Casimir inequalities for a spin-(½, 1, 1, 1, ½) Heisenberg strip with five sites, one square and three pentagons per cell

Each cell n ∈ ℤ has spins aₙ, bₙ, cₙ, dₙ and fₙ of lengths ½, 1, 1, 1 and ½ (ħ = 1), and

H = Σₙ [4 (aₙ·bₙ + dₙ·fₙ + aₙ·cₙ + cₙ·fₙ + dₙ·bₙ₊₁) − 2 bₙ·dₙ + cₙ·aₙ₊₁ + fₙ·cₙ₊₁].

Bound the ground-state energy per cell, e, in exact rationals by adding angular momenta.

Bounds and percentage ranges are rounded outwards (lower ends down, upper ends up), but a fraction's decimal after ≈ is rounded to the nearest. The gap and percentages come from the printed bounds.

Averaged over n, let x = ⟨aₙ·bₙ + dₙ·fₙ⟩/2, y = ⟨aₙ·cₙ + cₙ·fₙ⟩/2, z = ⟨bₙ·dₙ⟩, u = ⟨cₙ·aₙ₊₁ + fₙ·cₙ₊₁⟩/2 and v = ⟨dₙ·bₙ₊₁⟩, so that e = 8x + 8y − 2z + 2u + 4v. A block here is two groups of spins, with one coupling inside each and one between them. The pairs in a group of total length A add up to [A(A + 1) − Σs(s + 1)]/2, and groups of lengths A ≥ B have a scalar product in [−B(A + 1), AB]. A block's lowest level, averaged over its images under the lattice's symmetries, is a linear inequality on the means, and a linear program combines these.

Single bonds give x ≥ −1, y ≥ −1, z ≤ 1, u ≥ −1 and v ≥ −2, so e ≥ −8 − 8 − 2 − 2 − 8 = −28.

Blocks of three spins:
- a₁·(b₁ + c₁) ≥ −½×(2 + 1), so x + y ≥ −3/2 (the last optimum had −2).
- d₁·(f₁ + b₂) ≥ −1×(3/2 + 1), so x + v ≥ −5/2 (was −3).
- f₁·(c₁ + c₂) ≥ −½×(2 + 1), so y + u ≥ −3/2 (was −2).
Then e = 4(x + y) + 4(x + v) + 2y + 2(y + u) − 2z ≥ −6 − 10 − 2 − 3 − 2 = −23. An optimal point is x = −1/2, y = −1, z = 1, u = −1/2, v = −2. Such blocks of four, five or six gain nothing in x, y, z, u and v alone.

Bring in the uncoupled p = ⟨bₙ·cₙ + cₙ·dₙ⟩/2 and q = ⟨dₙ·aₙ₊₁ + fₙ·bₙ₊₁⟩/2, which must cancel in the end:
- With b₁ + c₁ of length 0, 1 or 2, 4 a₁·(b₁ + c₁) + b₁·c₁ is at least 0 − 2 = −2, −4 − 1 = −5 or −6 + 1 = −5, so 4x + 4y + p ≥ −5.
- (d₁ + f₁ + b₂)² ≥ 3/4 (spin ½ or more) puts its three pairs' sum at or above (3/4 − 2×2 − 3/4)/2, so x + v + q ≥ −2.
- With c₁ + a₂ of length ½ or 3/2, −3 d₁·(c₁ + a₂) + 2 c₁·a₂ is at least −3/2 − 2 = −7/2 or −9/2 + 1 = −7/2, so 2u − 3p − 3q ≥ −7/2.
Then e = (8/5)(4x + 4y + p) + (8/5)(x + v + q) + (2/3)y + (14/15)(y + u) − 2z + (8/15)(2u − 3p − 3q) + (12/5)v ≥ −8 − 16/5 − 2/3 − 7/5 − 2 − 28/15 − 24/5 = −329/15 ≈ −21.9333. An optimal point is x = −11/30, y = −1, z = 1, u = −1/2, v = −2, p = 7/15, q = 11/30.

All two-group blocks of up to six among seven consecutive spins (ordered a₁, b₁, c₁, d₁, f₁, a₂, …), with 18 unknowns, give e ≥ −4267/202 ≈ −21.1238 from 12 inequalities, a separate certificate that is not printed. The uncoupled p and q were picked with hindsight, by trying subsets of the means in this program's certificate.

From above, take products of blocks in which two groups at full length are coupled to their least total spin. The projection theorem gives the moments, and a bond between blocks has their product. Periods of 1 and 2 cells were searched.
- Single spins, repeated every two cells: point a₁, f₁, b₂, c₂, d₂ up and b₁, c₁, d₁, a₂, f₂ down. Then x = −1/2, y = −1/2, z = 1, u = 1/2 and v = −1, so e ≤ −13.
- Pairs, repeated every cell: couple c₁ with a₁ to total spin ½, pointing up, so that ⟨a₁·c₁⟩ = −1, ⟨cᶻ₁⟩ = 2/3 and ⟨aᶻ₁⟩ = −1/6; couple d₁ with b₂ to a singlet, so that ⟨d₁·b₂⟩ = −2; point f₁ down. Then x = 0, y = (−1 − 1/3)/2 = −2/3, z = 0, u = (−1/9 − 1/3)/2 = −2/9 and v = −2, so e ≤ −124/9 ≈ −13.7778.
- Up to five spins, repeated every cell: couple a₁ + f₁ (spin 1) with c₁ to a singlet, so that, for example, ⟨a₁·c₁⟩ = −1; couple d₁ with b₂ to a singlet, so that ⟨d₁·b₂⟩ = −2. Then x = 0, y = −1, z = 0, u = 0 and v = −2, so e ≤ −16.

Numerically, locally translation-invariant density matrices on 9 spins certify e ≥ −18.969 (2 s for the best cluster tried), and a matrix-product state of bond dimension 32 certifies e ≤ −18.633 (2 s). The gap between the rational bounds −4267/202 (from all two-group blocks) and −16 is 5.12, about 27% of |e| ≈ 18.633. By the numerical bounds, the rational lower bound's own error is 42 to 49% of that gap.

The matrix-product state has x = −0.5031, y = −0.8751, z = 0.6304, u = 0.1279, v = −1.6508, p = 0.6926 and q = 0.3401 (uncertified). Its excess over −329/15 is the sum of each inequality's slack times its multiplier:

inequality | slack | multiplier | product
4x + 4y + p ≥ −5 | 0.1798 | 8/5 | 0.2877
x + v + q ≥ −2 | 0.1862 | 8/5 | 0.2979
y ≥ −1 | 0.1249 | 2/3 | 0.0833
y + u ≥ −3/2 | 0.7528 | 14/15 | 0.7026
z ≤ 1 | 0.3696 | 2 | 0.7392
2u − 3p − 3q ≥ −7/2 | 0.6577 | 8/15 | 0.3508
v ≥ −2 | 0.3492 | 12/5 | 0.8381

These products, from the rounded means, add up to 3.2996.

With coupling J on the x, y and v bonds, e = 2Jx + 2Jy − 2z + 2u + Jv. Keep to coupled pairs. Other blocks then matter too:
- a₂·(c₁ + b₂) ≥ −½×(2 + 1), so x + u ≥ −3/2.
- f₁·(c₁ + d₁ + c₂) ≥ −½×(3 + 1), so x + y + u ≥ −2.

J | optimal x, y, z, u, v | e ≥
0 to 1 | −1/2, −1/2, 1, −1, −2 | −4 − 4J
1 to 8 | −1/2, −1, 1, −1/2, −2 | −3 − 5J